A lower bound worked in full for triplet TeH⁺, (4e, 4o)

The bond length is set to 1.68 Å. H is the Coulomb Hamiltonian of 4 electrons in the 4 natural orbitals of a ³A₂ CASSCF/def2-SVP (core potential on Te) solution, with 10 inner orbitals (5 a₁, 1 a₂, 2 b₁, 2 b₂) kept full.

Orbitals (C2v labels; main atomic weights):
1 (a₁): σ; Te 5p 54%, H 1s 43%
2 (b₁), 3 (b₂): Te 5pπ
4 (a₁): σ*; H 1s 51%, Te 5p 40%

With E_pq = Σ_σ a†_pσ a_qσ, and leaving out the constant energy of the nuclei and inner orbitals, H = Σ h_pq E_pq + ½ Σ (pq|rs)(E_pq E_rs − δ_qr E_ps). The integrals below, rounded to whole millihartrees (mEh), define this finite model, whose lower bounds say nothing about the continuum. Those not related to them by permutation symmetry are zero.
h₁₁ = −1897, h₂₂ = −1614, h₃₃ = −1614, h₄₄ = −1404, h₁₄ = −18
(11|11) = 490, (22|22) = 391, (33|33) = 391, (44|44) = 506, (11|22) = 317, (11|33) = 317, (11|44) = 481, (22|33) = 345, (22|44) = 318, (33|44) = 318
(12|12) = 15, (13|13) = 15, (14|14) = 139, (23|23) = 23, (24|24) = 18, (34|34) = 18
(11|14) = 95, (12|24) = −13, (13|34) = −13, (14|22) = −43, (14|33) = −43, (14|44) = 114

Enclose its lowest triplet energy E by a trial state and a certificate short enough to check.

Energy bounds are rounded outwards (lower ones down, upper ones up), and floors on eigenvalues and the certificate's constant are rounded down. Gaps come from the printed energies.

The determinant Φ with occupations |2110⟩ and parallel open spins has E₀ = 2h₁₁ + h₂₂ + h₃₃ + (11|11) + 2(11|22) + 2(11|33) + (22|33) − (12|12) − (13|13) − (23|23) = −4972. These orthogonal functions have its spin:
E₄₁²Φ/2, with coupling to Φ (14|14) = 139, lies −2h₁₁ + 2h₄₄ − (11|11) + (44|44) − 2(11|22) − 2(11|33) + 2(22|44) + 2(33|44) + (12|12) + (13|13) − (24|24) − (34|34) = 1000 above it
E₂₁E₄₂Φ, with squared norm 2 and coupling to Φ −h₁₄ − (11|14) + 2(12|24) + (13|34) − (14|22) − (14|33) = −30
E₄₃E₃₁Φ, with squared norm 2 and coupling to Φ h₁₄ + (11|14) + (13|34) + (14|22) + (14|33) = −22
On Φ and these, H − E₀ has the lower triangle [0; 139, 1000; −30, 3, 877; −22, 49, −129, 889]. The coefficients 1, −0.14, 0.04, 0.04 give E ≤ −4972 − 21.6496/1.026 ≤ −4993.10. Full CI, which is numerically exact, gives E ≤ −4993.120, so the correlation energy E₀ − E is 21.120 mEh.

On 4 electrons, H is a sum over pairs of K = (h + h′)/3 + v, where h and h′ act on the pair's two electrons and v is their repulsion. A triplet has on average 2 singlet and 4 triplet pairs. Each costs at least K's lowest eigenvalue for its spin (the D condition). The normalized pair 11 has 2×(−1897)/3 + 490 = −774.7, and 12 has (−1897 − 1614)/3 + 317 ± 15. Here are K's blocks, as rounded lower triangles, each with a floor on its eigenvalues that was proved by exact elimination.
Singlet 11, 14, 22, 33, 44: [−774.7; 125.9, −480.3; 15.0, −18.4, −685.0; 15.0, −18.4, 23.0, −685.0; 139.0, 152.7, 18.0, 18.0, −430.0] ≥ −842.3
Singlet 12, 24: [−838.3; −62.0, −670.0] ≥ −858.8
Singlet 13, 34: [−838.3; −62.0, −670.0] ≥ −858.8
Singlet 23: −708.0
Triplet 12, 24: [−868.3; 36.0, −706.0] ≥ −876.0
Triplet 13, 34: [−868.3; 36.0, −706.0] ≥ −876.0
Triplet 14: at least −758.4
Triplet 23: −754.0
So E ≥ −2×858.8 − 4×876.0 = −5221.6, a gap of 1082% of the correlation energy.

Holes give the Q condition. The full shell has the Fock elements F₁₁ = −1897 + 490 + 2×317 − 15 + 2×317 − 15 + 2×481 − 139 = 654, F₂₂ = −1614 + 391 + 2×317 − 15 + 2×345 − 23 + 2×318 − 18 = 681, F₃₃ = −1614 + 391 + 2×317 − 15 + 2×345 − 23 + 2×318 − 18 = 681, F₄₄ = −1404 + 506 + 2×481 − 139 + 2×318 − 18 + 2×318 − 18 = 1161 and F₁₄ = 45, and the energy tr(h + F) = −3352. Its 4 holes have −F for h and the same repulsion, and form 2 singlet and 4 triplet pairs.
Singlet 11, 14, 22, 33, 44: [54.0; 113.1, 15.0; 15.0, −18.4, −63.0; 15.0, −18.4, 23.0, −63.0; 139.0, 140.0, 18.0, 18.0, −268.0] ≥ −349.2
Singlet 12, 24: [−113.0; −71.0, −278.0] ≥ −304.4
Singlet 13, 34: [−113.0; −71.0, −278.0] ≥ −304.4
Singlet 23: −86.0
Triplet 12, 24: [−143.0; 45.0, −314.0] ≥ −325.2
Triplet 13, 34: [−143.0; 45.0, −314.0] ≥ −325.2
Triplet 14: −263.0
Triplet 23: −132.0
So E ≥ −3352 − 2×349.2 − 4×325.2 = −5351.2, a gap of 1695%.

Subtracting squares first does better. Let γ_pq = ⟨E_pq⟩ and Γ_pq,rs = Σ_στ ⟨a†_pσ a†_qτ a_sτ a_rσ⟩ = Γ_qp,sr = Γ_rs,pq in a real state, so that ⟨H⟩ = Σ h_pq γ_pq + ½ Σ (pr|qs) Γ_pq,rs. ‖B‖² is ⟨B†B⟩ summed over any spin components, P†_pq = a†_p↑a†_q↓ + a†_q↑a†_p↓ (one term if p = q), and σ_pq = a†_p σ a_q with Pauli's matrices.
s₁ = ‖P†₁₄ + 0.76P†₁₁ + 0.11P†₄₄‖² = 2.5897 − 1.5776γ₁₁ − 1.0121γ₄₄ − 1.74γ₁₄ + 0.2888Γ₁₁,₁₁ + Γ₁₄,₁₄ + Γ₁₄,₄₁ + 0.00605Γ₄₄,₄₄ + 1.52Γ₁₁,₁₄ + 0.0836Γ₁₁,₄₄ + 0.22Γ₁₄,₄₄
s₂ = ‖E₂₂ + E₃₃ − E₁₁ − 0.91E₄₄‖² = γ₁₁ + γ₂₂ + γ₃₃ + 0.8281γ₄₄ + Γ₁₁,₁₁ − 2Γ₁₂,₁₂ − 2Γ₁₃,₁₃ + 1.82Γ₁₄,₁₄ + Γ₂₂,₂₂ + 2Γ₂₃,₂₃ − 1.82Γ₂₄,₂₄ + Γ₃₃,₃₃ − 1.82Γ₃₄,₃₄ + 0.8281Γ₄₄,₄₄
s₃ = ‖σ₁₄ − 0.13σ₄₁ + 0.06σ₂₂ + 0.06σ₃₃‖² = 0.0507γ₁₁ + 0.0108γ₂₂ + 0.0108γ₃₃ + 3γ₄₄ − 2.0338Γ₁₄,₁₄ − 1.0169Γ₁₄,₄₁ − 0.0108Γ₂₂,₂₂ − 0.0072Γ₂₃,₂₃ − 0.0144Γ₂₃,₃₂ − 0.0108Γ₃₃,₃₃ + 0.78Γ₁₁,₄₄ − 0.2088Γ₁₂,₂₄ − 0.1044Γ₁₂,₄₂ − 0.2088Γ₁₃,₃₄ − 0.1044Γ₁₃,₄₃
s₄ = ‖P†₁₁ + 0.59P†₂₂ + 0.59P†₃₃ + 0.14P†₄₄‖² = 1.7158 − γ₁₁ − 0.3481γ₂₂ − 0.3481γ₃₃ − 0.0196γ₄₄ + 0.5Γ₁₁,₁₁ + 0.17405Γ₂₂,₂₂ + 0.17405Γ₃₃,₃₃ + 0.0098Γ₄₄,₄₄ + 0.59Γ₁₁,₂₂ + 0.59Γ₁₁,₃₃ + 0.14Γ₁₁,₄₄ + 0.3481Γ₂₂,₃₃ + 0.0826Γ₂₂,₄₄ + 0.0826Γ₃₃,₄₄

In ⟨H⟩ − 144.9s₁ − 8.8s₂ − 126.6s₃ − 17.6s₄, these coefficients change:
constant: −2.5897×144.9 − 1.7158×17.6 ≥ −405.45
γ₁₁: −1897 + 1.5776×144.9 − 8.8 − 0.0507×126.6 + 17.6 ≈ −1666.02
γ₂₂: −1614 − 8.8 − 0.0108×126.6 + 0.3481×17.6 ≈ −1618.04
γ₃₃: −1614 − 8.8 − 0.0108×126.6 + 0.3481×17.6 ≈ −1618.04
γ₄₄: −1404 + 1.0121×144.9 − 0.8281×8.8 − 3×126.6 + 0.0196×17.6 ≈ −1644.09
γ₁₄: −36 + 1.74×144.9 ≈ 216.13
Γ₁₁,₁₁: 245 − 0.2888×144.9 − 8.8 − 0.5×17.6 ≈ 185.55
Γ₁₂,₁₂: 317 + 2×8.8 = 334.6
Γ₁₃,₁₃: 317 + 2×8.8 = 334.6
Γ₁₄,₁₄: 481 − 144.9 − 1.82×8.8 + 2.0338×126.6 ≈ 577.56
Γ₁₄,₄₁: 139 − 144.9 + 1.0169×126.6 ≈ 122.84
Γ₂₂,₂₂: 195.5 − 8.8 + 0.0108×126.6 − 0.17405×17.6 ≈ 185
Γ₂₃,₂₃: 345 − 2×8.8 + 0.0072×126.6 ≈ 328.31
Γ₂₃,₃₂: 23 + 0.0144×126.6 ≈ 24.82
Γ₂₄,₂₄: 318 + 1.82×8.8 ≈ 334.02
Γ₃₃,₃₃: 195.5 − 8.8 + 0.0108×126.6 − 0.17405×17.6 ≈ 185
Γ₃₄,₃₄: 318 + 1.82×8.8 ≈ 334.02
Γ₄₄,₄₄: 253 − 0.00605×144.9 − 0.8281×8.8 − 0.0098×17.6 ≈ 244.66
Γ₁₁,₁₄: 190 − 1.52×144.9 ≈ −30.25
Γ₁₁,₂₂: 15 − 0.59×17.6 ≈ 4.62
Γ₁₁,₃₃: 15 − 0.59×17.6 ≈ 4.62
Γ₁₁,₄₄: 139 − 0.0836×144.9 − 0.78×126.6 − 0.14×17.6 ≈ 25.67
Γ₁₂,₂₄: −26 + 0.2088×126.6 ≈ 0.43
Γ₁₂,₄₂: −86 + 0.1044×126.6 ≈ −72.78
Γ₁₃,₃₄: −26 + 0.2088×126.6 ≈ 0.43
Γ₁₃,₄₃: −86 + 0.1044×126.6 ≈ −72.78
Γ₁₄,₄₄: 228 − 0.22×144.9 ≈ 196.12
Γ₂₂,₃₃: 23 − 0.3481×17.6 ≈ 16.87
Γ₂₂,₄₄: 18 − 0.0826×17.6 ≈ 16.55
Γ₃₃,₄₄: 18 − 0.0826×17.6 ≈ 16.55
Sharing each, unrounded, among its equal moments gives new integrals, and a new K.
Singlet 11, 14, 22, 33, 44: [−739.58; 29.55, −402.97; 4.62, −18.38, −708.69; 4.62, −18.38, 16.87, −708.69; 25.67, 189.62, 16.55, 16.55, −606.73] ≥ −745.11
Singlet 12, 24: [−745.09; −0.15, −735.36] ≥ −745.10
Singlet 13, 34: [−745.09; −0.15, −735.36] ≥ −745.10
Singlet 23: at least −725.56
Triplet 12, 24: [−775.09; 0.59, −771.36] ≥ −775.19
Triplet 13, 34: [−775.09; 0.59, −771.36] ≥ −775.19
Triplet 14: at least −648.65
Triplet 23: at least −775.21
So E ≥ −405.45 − 2×745.11 − 4×775.21 = −4996.51, a gap of 16%, and with the short trial state −4996.51 ≤ E ≤ −4993.10.

What each square buys, with the weights optimized afresh each time:
square | E ≥ with those up to it | E ≥ with all but it
s₁ | −5074.8 | −5179.9
s₂ | −5051.6 | −5034.9
s₃ | −5002.5 | −5051.6
s₄ | −4996.4 | −5002.5

A semidefinite program over all squares of aa, a†a† and a†a (DQG) certifies −4993.802 (a gap of 3.2%, in 0.02 s). Adding T1 and T2′, the sums of two squares of cubic operators whose three-electron terms cancel, gives −4993.121 (exact but for rounding).